Exactly solvable pieces for the spin-1/2 Heisenberg model on the kagome lattice

Spins 1/2 sit on the infinite kagome lattice (3.6.3.6). Its 2D cell has three sites (A1 to A3), and A2(0,1) is A2 shifted by (0,1) cells. Each cell's six bonds are equivalent, with J = 1: A1–A2, A1–A2(0,1), A1–A3, A1–A3(−1,1), A2–A3, A2–A3(−1,0).
H = Σ J Sᵢ·Sⱼ counts each bond once, with ħ = 1. Bound the ground-state energy per site, e.

Let c be the mean of ⟨S·S⟩ over the bonds. There are 2 bonds per site, so e = 2c. An operator inequality on a small piece, averaged over its symmetry copies, constrains c in any state. Minimizing e under such constraints gives a lower bound. A piece's sites are numbered as listed, and a sum of spins shares its letter with its quantum number.

Single bonds allow −3/4 ≤ c ≤ 1/4, so e ≥ −3/2, with the optimum c = −3/4.

Stars.
(a) On the four-arm star {A1, A2, A3, A2(0,1), A3(−1,1)}, K = S₂+S₃+S₄+S₅ and T = S₁+K give S₁·K = (1/2)T(T+1) − (1/2)K(K+1) − 3/8, with minimum −3/2 at (K, T) = (2, 3/2) (next −1 at (1, 1/2), then 0 at (0, 1/2)). Its four bonds give 4c ≥ −3/2, which the last optimum's −3 violates.
By (a), e = (1/2)(4c) ≥ −3/4, now at c = −3/8.

Simplices.
(b) On the triangle {A1, A2, A3}, T = S₁+S₂+S₃ gives S₁·S₂ + S₁·S₃ + S₂·S₃ = (1/2)T(T+1) − 9/8, with minimum −3/4 at T = 1/2 (next 3/4 at 3/2). Its three bonds give 3c ≥ −3/4, which the last optimum's −9/8 violates.
By (b), e = (2/3)(3c) ≥ −1/2, now at c = −1/4.

Pieces with weighted inner bonds.
(c) On the bow tie {A1, A2, A3, A2(0,1), A3(−1,1)}, K = S₂+S₃, L = S₄+S₅, M = K+L and T = S₁+M give S₁·M + S₄·S₅ + S₂·S₃ = (1/2)T(T+1) − (1/2)M(M+1) + (1/2)L(L+1) + (1/2)K(K+1) − 15/8, with minimum −3/2 at (K, L, M, T) = (0, 0, 0, 1/2) and (0, 1, 1, 1/2) (next −1 at (1, 1, 2, 3/2)), up to swapping like groups of sites. Its six bonds give 6c ≥ −3/2, which the last optimum's −3/2 just meets.
They gain nothing, as c = −1/4 still satisfies both inequalities kept for these pieces. The other is −3c ≥ −3/4, from weights 1 (2–3) and −2 (1–2, 1–3) on the triangle {A1, A2, A3}.

Trial states give upper bounds.
Point the spins in a plane, with A1 at 0°, A2 at 120°, A3 at 240° in every cell. Then c = (1/4)cos 120°, so e ≤ −1/4 = −0.25.
Or isolate the bonds {A1, A2(0,1)}, {A2, A3} and {A1(0,1), A3(0,1)}, repeated by (1,0) and (1,−2). Rotation-averaged ground states make all other bonds vanish. So e ≤ (−3 × 3/4)/6 = −3/8 = −0.375.

Each row keeps the pieces above it, except in the last column. Gaps run from the exact fractions above to the −3/8 of the product of pieces, relative to its magnitude.
pieces added | inequalities kept for these pieces (the strongest for each left side) | e ≥ | gap | e ≥ from these and single bonds
single bonds | 2 | −1.5000 | 300% | −1.5000
stars | 1 | −0.7500 | 100% | −0.7500
simplices | 1 | −0.5000 | 33% | −0.5000
pieces with weighted inner bonds | 2 | −0.5000 | 33% | −0.5000
The last column also rests on:
  for pieces with weighted inner bonds, e = (1/3)(6c) ≥ −1/2

So −0.5000 ≤ e ≤ −0.3750.